H at 4 bohr from a dielectric: a lower bound from the local energy, built term by term

An electron is kept in z > 0 by a hard wall, and is at distance b from a nucleus B of charge 1, fixed on the z axis at z = 4. Its distance from B's mirror image A is a. The medium behind the wall gives each charge an image of −0.5 times that charge. E is the ground-state energy. In atomic units, without the constant Coulomb energy between A and B,
  H = −∇²/2 + V, with V = 1/(2a) − 1/b − 1/(8z).
A large variational calculation gives E ≈ −0.469905 (computed), and the continuum starts at −0.0078125. The task is to prove a lower bound without a basis set.

Use the prolate spheroidal coordinates λ = (a + b)/8 and μ = (a − b)/8, and let p = λ² − μ², so that λ ≥ 1, 0 ≤ μ ≤ 1 and V = −1/(32λμ) − λ/(8p) − 3μ/(8p). The lowest state is unique and has no nodes, so it is a function of λ and μ. With Δ = ∇²,
  |∇λ|² = (λ² − 1)/(16p), |∇μ|² = (1 − μ²)/(16p), ∇λ·∇μ = 0, Δλ = λ/(8p), Δμ = −μ/(8p).

The local energy of φ = exp(−S) is
  W = Hφ/φ = V + ΔS/2 − |∇S|²/2.
For any state ψ of this form, integration by parts gives ⟨ψ|H − W|ψ⟩ = ∫|∇ψ − ψ∇φ/φ|²/2 ≥ 0, so E ≥ inf W (Barta's inequality). Here S must be finite inside the region. It may have cusps, but no kink across a surface, which would add a delta function to W. W is concave in the coefficients of S, so optimizing them is a convex problem with one constraint for each configuration, and only a few constraints are active. Adding a multiple of f to S changes W at the rate Δf/2 − ∇S·∇f. It can raise the best bound by at most its coefficient times the sum of these rates, weighted by the active constraints' Lagrange multipliers. Limits are for ε → 0⁺. Where W diverges, the constraint is that its leading coefficient is not negative, and the rates are those of that coefficient. The rates use the printed coefficients. Multipliers and optimized values are only computed. The multipliers add up to 1, apart from those where W diverges, and negligible ones are left out. “Proved” means that W ≥ the bound, with its denominators cleared, was verified rigorously for all configurations by Bernstein subdivision. Proved bounds are rounded down, and the gaps and their percentages come from the bounds and E as printed.

Start with S = αλ + βμ + γ ln(λμ), for which
  W = −γ(λ² − 1)/(32λ²p) − γ(1 − μ²)/(32μ²p) − 1/(32λμ) + (α − 2)λ/(16p) − (β + 6)μ/(16p) − (γ/λ + α)²(λ² − 1)/(32p) − (1 − μ²)(γ/μ + β)²/(32p).
With γ = −0.15, β = −3.8 and α = 4.2, E ≥ −0.613 is proved, which leaves a gap of 0.14 to the computed E.
At the optimum, the active constraints are:
  (1) λ = 1/ε + 1, μ = 0.254ε (far away): W → −α²/32 − 15625γ²/32258 − 15625γ/32258 − 125/1016, multiplier 0.58
  (2) λ = 1, μ = 0.12 (between A and B, 3.5 from B): multiplier 0.42
  (3) λ = 1 + ε, μ = 1 (at B): εW → α/32 − β/32 − 1/4, multiplier 4.1
Constraint (2) lies on λ = 1, where
  W = −γ/(32μ²) − 1/(32μ) + (α − 2)/(16(1 − μ²)) − (β + 6)μ/(16(1 − μ²)) − (γ/μ + β)²/32.

Each new term comes from a scan of simple ones, with constants sized from the variational wave function. Every candidate in turn is added, with all the coefficients roughly optimized, and one is picked by how much of the gap it closes, with a penalty for a long Δf. The other candidates shown are sampled afterwards, favouring those that gain, but leaving out any that beat it or nearly tie. Pairs of the candidates shown are tried too, though some may be skipped. A pair is kept only if it looks clearly better than those tried that include the term picked and have no tiny coefficient. The search also tries dropping a term that it added earlier, or changing any constant in it. These tries are reported only when they are adopted.

Round 1. About 55 candidates are tried for a term δf, including these:
  f = ln(λ), Δf = (1/λ² + 1)/(16p).
  f = ln(0.3 + λμ), Δf = (μ² − λ²)/(16p(0.3 + λμ)²).
  f = ln(1 + λ² − μ²), Δf = (4(λ² − μ² − λ⁴ + μ⁴)/(1 + λ² − μ²)² − 2(2 − 3λ² − 3μ²)/(1 + λ² − μ²))/(16p).
  f = μ²/(0.5 + λ), Δf = (2(1 − 3μ²)/(0.5 + λ) − 2λμ²/(0.5 + λ)² + 2μ²(λ² − 1)/(0.5 + λ)³)/(16p).
  f = μ³, Δf = 3(μ − 2μ³)/(8p).
  f = ln(0.3 + λ²μ²), Δf = (2(λ² − μ²)/(0.3 + λ²μ²) + 4(λ²μ⁴ − λ⁴μ²)/(0.3 + λ²μ²)²)/(16p).
  f = μ²/λ, Δf = (1/λ − μ²/λ³ − 3μ²/λ)/(8p).
With all the coefficients optimized again:
  f | rates at (1), (2), (3) | weighted sum | best δ | bound
  ln(λ) | 0, 0.063, 0.031 | 0.15 | 0.94 | −0.563
  ln(0.3 + λμ) | −0.035, 0.57, 0 | 0.22 | 1.2 | −0.478
  ln(1 + λ² − μ²) | 0, −0.0053, 0.13 | 0.53 | 0.40 | −0.499
  μ²/(0.5 + λ) | 0, 0.091, −0.056 | −0.19 | −1.3 | −0.503
  μ³ | 0, 0.036, −0.094 | −0.37 | −0.20 | −0.551
  ln(0.3 + λ²μ²) | 0.16, 0.42, 0 | 0.27 | 0.29 | −0.552
  μ²/λ | 0, 0.14, −0.094 | −0.33 | −0.59 | −0.497
Keep ln(0.3 + λμ), so that S = αλ + βμ + γ ln(λμ) + δ ln(0.3 + λμ).
With δ = 1.2, γ = −0.45, β = −4.51 and α = 3.574, E ≥ −0.4776 is proved, which leaves a gap of 0.0077.
At the optimum, the active constraints are:
  (1) λ = 1.136, μ = 0.92 (0.86 from B): multiplier 0.83
  (2) λ = 1, μ = 0.3 (between A and B, 2.8 from B): multiplier 0.14
  (3) λ = 1/ε + 1, μ = 0.43ε (far away): W → −α²/32 − 625γ²/3698 − 625γδ/3139 − 625δ²/10658 − 625γ/3698 − 625δ/10658 − 25/344, multiplier 0.03

Round 2. About 55 candidates are tried for a term ηf, including these:
  f = 1/(1 + λ − μ), Δf = −1/(8(1 + λ − μ)³(λ − μ)).
  f = 1/(0.5 + λ + μ), Δf = −1/(2(1 + 2λ + 2μ)³(λ + μ)).
  f = ln(0.3 + λ − μ), Δf = (2(λ + μ)/(0.3 + λ − μ) + (μ² − λ²)/(0.3 + λ − μ)²)/(16p).
One more from the sample is left out, because its weighted sum of rates is unreliable.
With all the coefficients optimized again:
  f | rates at (1), (2), (3) | weighted sum | best η | bound
  1/(1 + λ − μ) | 0.0079, 0.069, 0 | 0.016 | 0.19 | −0.4747
  1/(0.5 + λ + μ) | 0.011, −0.081, 0 | −0.0022 | −1.2 | −0.4752
  ln(0.3 + λ − μ) | −0.040, −0.19, 0 | −0.060 | −0.038 | −0.4754
Keep 1/(1 + λ − μ), so that S = αλ + βμ + γ ln(λμ) + δ ln(0.3 + λμ) + η/(1 + λ − μ).
With η = 0.2, δ = 1.8, γ = −0.69, β = −4.888 and α = 3.513, E ≥ −0.4749 is proved, which leaves a gap of 0.0050.
At the optimum, the active constraints are:
  (1) λ = 1.171, μ = 0.89 (1.1 from B): multiplier 0.82
  (2) λ = 1, μ = 0.35 (between A and B, 2.6 from B): multiplier 0.13
  (3) λ = 1/ε + 1, μ = 0.5ε (far away): W → −α²/32 − γ²/8 − 5γδ/32 − 25δ²/512 − γ/8 − 25δ/512 − 1/16, multiplier 0.03
  (4) λ = 1, μ = 0.7 (between A and B, 1.2 from B): multiplier 0.02
  (5) λ = 1 + ε, μ = 1 (at B): εW → α/32 − β/32 − η/16 − 1/4, multiplier 0.75

Round 3. About 45 candidates are tried for a term ζf, including these:
  f = ln(0.5 + λ + μ), Δf = (2(λ − μ)/(0.5 + λ + μ) + (μ² − λ²)/(0.5 + λ + μ)²)/(16p).
  f = ln(0.1 + λ − μ), Δf = (2(λ + μ)/(0.1 + λ − μ) + (μ² − λ²)/(0.1 + λ − μ)²)/(16p).
  f = μ²/λ.
  f = ln(5 + λ²), Δf = (2(3λ² − 1)/(5 + λ²) + 4(λ² − λ⁴)/(5 + λ²)²)/(16p).
  f = λμ⁴, Δf = 3λ(2μ² − 3μ⁴)/(8p).
Two more from the sample are left out, because their weighted sums of rates are unreliable.
With all the coefficients optimized again:
  f | rates at (1), (2), (3), (4), (5) | weighted sum | best ζ | bound
  ln(0.5 + λ + μ) | −0.0206, 0.152, 0, 0.123, 0 | 0.0053 | 0.32 | −0.4743
  ln(0.1 + λ − μ) | −0.29, −0.26, 0, −0.29, 0.63 | 0.20 | 0.0080 | −0.4741
  μ²/λ | 0.0478, 0.212, 0, 0.228, −0.0938 | 0.00097 | no gain (meaning under about 1% of what is left to gain)
  ln(5 + λ²) | −0.0088, 0.024, 0, 0.041, 0.010 | 0.0042 | 0.48 | −0.4735
  λμ⁴ | 0.081, 0.086, 0, 0.43, −0.094 | 0.016 | no gain
Keep ln(5 + λ²), so that S = αλ + βμ + γ ln(λμ) + δ ln(0.3 + λμ) + η/(1 + λ − μ) + ζ ln(5 + λ²).
With ζ = 0.5, η = 0.1, δ = 1.03, γ = −0.323, β = −4.562 and α = 3.472, E ≥ −0.4736 is proved, which leaves a gap of 0.0037.
At the optimum, the active constraints are:
  (1) λ = 1.265, μ = 0.9 (1.5 from B): multiplier 0.722
  (2) λ = 1, μ = 0.83 (between A and B, 0.68 from B): multiplier 0.21
  (3) λ = 1, μ = 0.27 (between A and B, 2.9 from B): multiplier 0.06
  (4) λ = 1/ε + 1, μ = 0.35ε (far away): W → −α²/32 − 25γ²/98 − 25γδ/91 − 25δ²/338 − 25γ/98 − 25δ/338 − 5/56, multiplier 0.008
  (5) λ = 1 + ε, μ = 1 (at B): εW → α/32 − β/32 + ζ/96 − η/16 − 1/4, multiplier 0.66

Round 4. About 35 candidates are tried for a term κf, including these:
  f = μ⁴/λ, Δf = (6μ²/λ − μ⁴/λ³ − 10μ⁴/λ)/(8p).
  f = 1/(0.5 + λ + μ).
  f = ln(0.5 + λ + μ).
  f = λμ/(0.3 + λμ), Δf = −75/(2(3 + 10λμ)³).
  f = λμ⁴.
With all the coefficients optimized again:
  f | rates at (1), (2), (3), (4), (5) | weighted sum | best κ | bound
  μ⁴/λ | 0.083, 0.35, 0.045, 0, −0.16 | 0.031 | 0.010 | −0.4734
  1/(0.5 + λ + μ) | 0.0176, −0.0470, −0.0826, 0, 0 | −0.0021 | −1.2 | −0.4727
  ln(0.5 + λ + μ) | −0.0425, 0.115, 0.156, 0, 0 | 0.0028 | 0.71 | −0.4732
  λμ/(0.3 + λμ) | −0.0202, 0.0453, 0.125, −0.0976, 0 | 0.0016 | 1.3 | −0.4724
  λμ⁴ | −0.0095, 0.54, 0.046, 0, −0.094 | 0.047 | 0.0038 | −0.4734
Some of their pairs, including the one that looked best, as κf + νg:
  f | g | best κ, ν | bound
  1/(0.5 + λ + μ) | λμ⁴ | −2.2, 0.020 | −0.4713
  μ⁴/λ | λμ/(0.3 + λμ) | 0.013, 1.5 | −0.4720
  ln(0.5 + λ + μ) | λμ⁴ | 1.4, 0.021 | −0.4717
  μ⁴/λ | 1/(0.5 + λ + μ) | 0.041, −2.3 | −0.4714
Keep 1/(0.5 + λ + μ) and λμ⁴, so that S = αλ + βμ + γ ln(λμ) + δ ln(0.3 + λμ) + η/(1 + λ − μ) + ζ ln(5 + λ²) + κ/(0.5 + λ + μ) + νλμ⁴.
With ν = 0.02, κ = −2.2, ζ = 1.2, η = 0.02, δ = 1.44, γ = −0.83, β = −4.729 and α = 2.9716, E ≥ −0.47134 is proved, which leaves a gap of 0.0014.
At the optimum, the active constraints are:
  (1) λ = 1.252, μ = 0.77 (1.9 from B): multiplier 0.524
  (2) λ = 1.235, μ = 1 (on the axis, 0.94 from B): multiplier 0.26
  (3) λ = 1, μ = 0.89 (between A and B, 0.44 from B): multiplier 0.18
  (4) λ = 1, μ = 0.28 (between A and B, 2.9 from B): multiplier 0.03
  (5) λ = 1.319, μ = 0.34 (3.9 from B): multiplier 0.006
  (6) λ = 1 + ε, μ = 1 (at B): εW → α/32 − β/32 + ζ/96 − η/16 − 3ν/32 − 1/4, multiplier 0.2

Round 5. Try other constants in the term ln(5 + λ²), written as ln(k + λ²):
  k = 10: −0.47096
  k = 30: −0.47153
Keep k = 10, so that S = αλ + βμ + γ ln(λμ) + δ ln(0.3 + λμ) + η/(1 + λ − μ) + ζ ln(10 + λ²) + κ/(0.5 + λ + μ) + νλμ⁴.
With ν = 0.023, κ = −2.5, ζ = 1.9, η = 0.02, δ = 1.6, γ = −0.94, β = −4.8016 and α = 2.9621, E ≥ −0.47099 is proved, which leaves a gap of 0.0011.

So far, S = 2.9621λ − 4.8016μ − 0.94 ln(λμ) + 1.6 ln(0.3 + λμ) + 0.02/(1 + λ − μ) + 1.9 ln(10 + λ²) − 2.5/(0.5 + λ + μ) + 0.023λμ⁴
gives E ≥ −0.47099. The gap is 0.76% of the first one, and 0.23% of the binding energy. Optimized, all the terms give −0.47096, and leaving out one that was added earlier would give:
  without ln(0.3 + λμ): −0.494
  without 1/(1 + λ − μ): −0.47104
  without ln(10 + λ²): −0.4736
  without 1/(0.5 + λ + μ): −0.4736

The search went further. Those steps are left out, as each gained little or was not proved, but they did lead to a better bound. The best one proved is E ≥ −0.47087, which leaves a gap of 0.00097, and comes from
  S = 2.899λ − 4.8768μ − 0.984 ln(λμ) + 1.7 ln(0.3 + λμ) + 0.03/(1 + λ − μ) + 2 ln(10 + λ²) − 2.6/(0.5 + λ + μ) + 0.029λμ⁴ + 0.0007 ln(1.05 − μ).